One biased qubit and one mode with anisotropic coupling

With Pauli matrices X, Y, Z and an untruncated oscillator a, in units of a's quantum,
H = 0.25X + Z + a†a + [(0.8X + 0.4iY)a† + h.c.].
Bound the ground energy E from below, by sums of squares and by constraints on the ground state's moments.

Bounds are rounded outwards (lower ones down, upper ones up). Gaps and percentages come from the printed numbers, unless stated otherwise.

H is real. A Ritz state with up to 8 quanta gives E ≤ −1.49074836, which is S ≈ 0.460 below the uncoupled level at −1.031. Dropping the square A†A with A = 0.8X + 0.4iY + a leaves −0.8 + 0.25X + 1.64Z, so E ≥ −2.4590, a gap of 2.1 S.

Any other squares A†A may be dropped too, if what remains acts on the qubit alone. Letting A combine a, a† and qubit operators of the same symmetry gives −1.5894, closing 90% of that gap. Further terms in A, the best pair first, with the runners-up in brackets:
Za and Za†: −1.4996, 99% closed (in their place, the pair with Xa would reach about −1.5840 and that with iYa −1.5894).
Xa and Xa†: −1.4935, 99.7% closed (in their place, the pair with iYa would reach about −1.4935).

Pruned and rounded, such a certificate is H = R + Σ Qᵢⱼvᵢ†vⱼ, with Q positive semidefinite and given by its lower triangle:
v = (1, X, iY, a, a†, Za, Za†),
Q = [0.054; 0.125, 0.697; −0.109, −0.567, 0.625; −0.045, 0.211, −0.015, 0.42; 0.045, 0.189, −0.174, 0.011, 0.06; 0.056, 0.027, 0.202, 0.067, 0, 0.439; −0.056, −0.214, 0.198, 0, −0.067, −0.011, 0.081].
Expanding reproduces H's terms with oscillators, here up to adjoints:
Xa: 0.211 + 0.189 + 0.202 + 0.198 = 0.8
iYa: −0.027 − 0.214 + 0.015 − 0.174 = −0.4
a†a: 0.42 + 0.06 + 0.439 + 0.081 = 1
a: −0.045 + 0.045 = 0
Za: 0.056 − 0.056 = 0
a²: 0.011 − 0.011 = 0
Za†a: 2·0.067 − 2·0.067 = 0
What remains is R = −1.517, so E ≥ −1.517. This short version closes 97% of the first gap.

Allowing every A that is linear in the oscillator is the same as minimizing ⟨H⟩ over moments of degree 2 with all ⟨A†A⟩ ≥ 0, and gives −1.4935. An eigenstate also has ⟨[H, O]⟩ = 0, which that optimum violates. For example, with shares from unrounded bounds:
[H, Xa] = −0.8 + 0.4Z − Xa + 2iYa − 0.8(Za² − Za†a) has the mean 0.033. Imposed alone, it closes 13% of what is left.
[H, iYa] = 0.4 − 0.8Z + 2Xa − iYa − 0.5Za − 1.6(Za² + Za†a) has the mean 0.037. Imposed alone, it closes 5.2% of what is left.
[H, Za] = −0.4X − 0.8iY − 0.5iYa − Za + 0.8(Xa² − Xa†a) − 1.6i(Ya² + Ya†a) has the mean 0.015. Imposed alone, it closes 2.1% of what is left.
A ground state has ⟨O†[H, O]⟩ ≥ 0 as well, since O cannot lower its energy. One case limits the fourth moment:
O = a²: ⟨1.6Xa†²a + 0.8iYa†²a + 2a†²a²⟩ ≤ 0.

In the table O runs over the products whose commutator fits the degree, and ⟨Oᵢ†[H, Oⱼ]⟩ is a positive matrix.
constraints | moments | lower bound | gap/S | time
degree 2: squares | 13 | −1.4935 | 0.0060 | 10 ms
and [H, O] | 13 | −1.4921 | 0.0029 | 10 ms
and O†[H, O] | 13 | −1.4921 | 0.0029 | 20 ms
degree 4: squares alone | 32 | −1.4935 | 0.0060 | 30 ms
and O†[H, O] for O = a² | 32 | −1.490818 | 1.5e-4 | 20 ms
and [H, O] | 32 | −1.490791 | 9.3e-5 | 20 ms
and O†[H, O] | 32 | −1.49074843 | 1.5e-7 | 30 ms
Squares of degree 4 alone gain nothing, as their quartic terms cannot cancel. The solver's residuals are bounded with the ground state's ‖aᵏψ‖ ≤ 1.2ᵏ, which follows from taking those powers for O. Maximizing ⟨H⟩ under the last row's constraints gives E ≤ −1.4907482 with no trial state.

With ⟨H⟩ held below the Ritz bound, the sixth row encloses these moments of the equal mixture of ground states:
moment | first row's optimum (uncertified) | proved
⟨X⟩ | −0.354 | [−0.3614, −0.3611]
⟨Z⟩ | −0.715 | [−0.7181, −0.7179]
⟨Xa⟩ | −0.442 | [−0.4304, −0.4301]
⟨iYa⟩ | 0.249 | [0.2518, 0.2520]
⟨a²⟩ | 0.254 | [0.2433, 0.2436]
⟨a†a⟩ | 0.216 | [0.2074, 0.2076]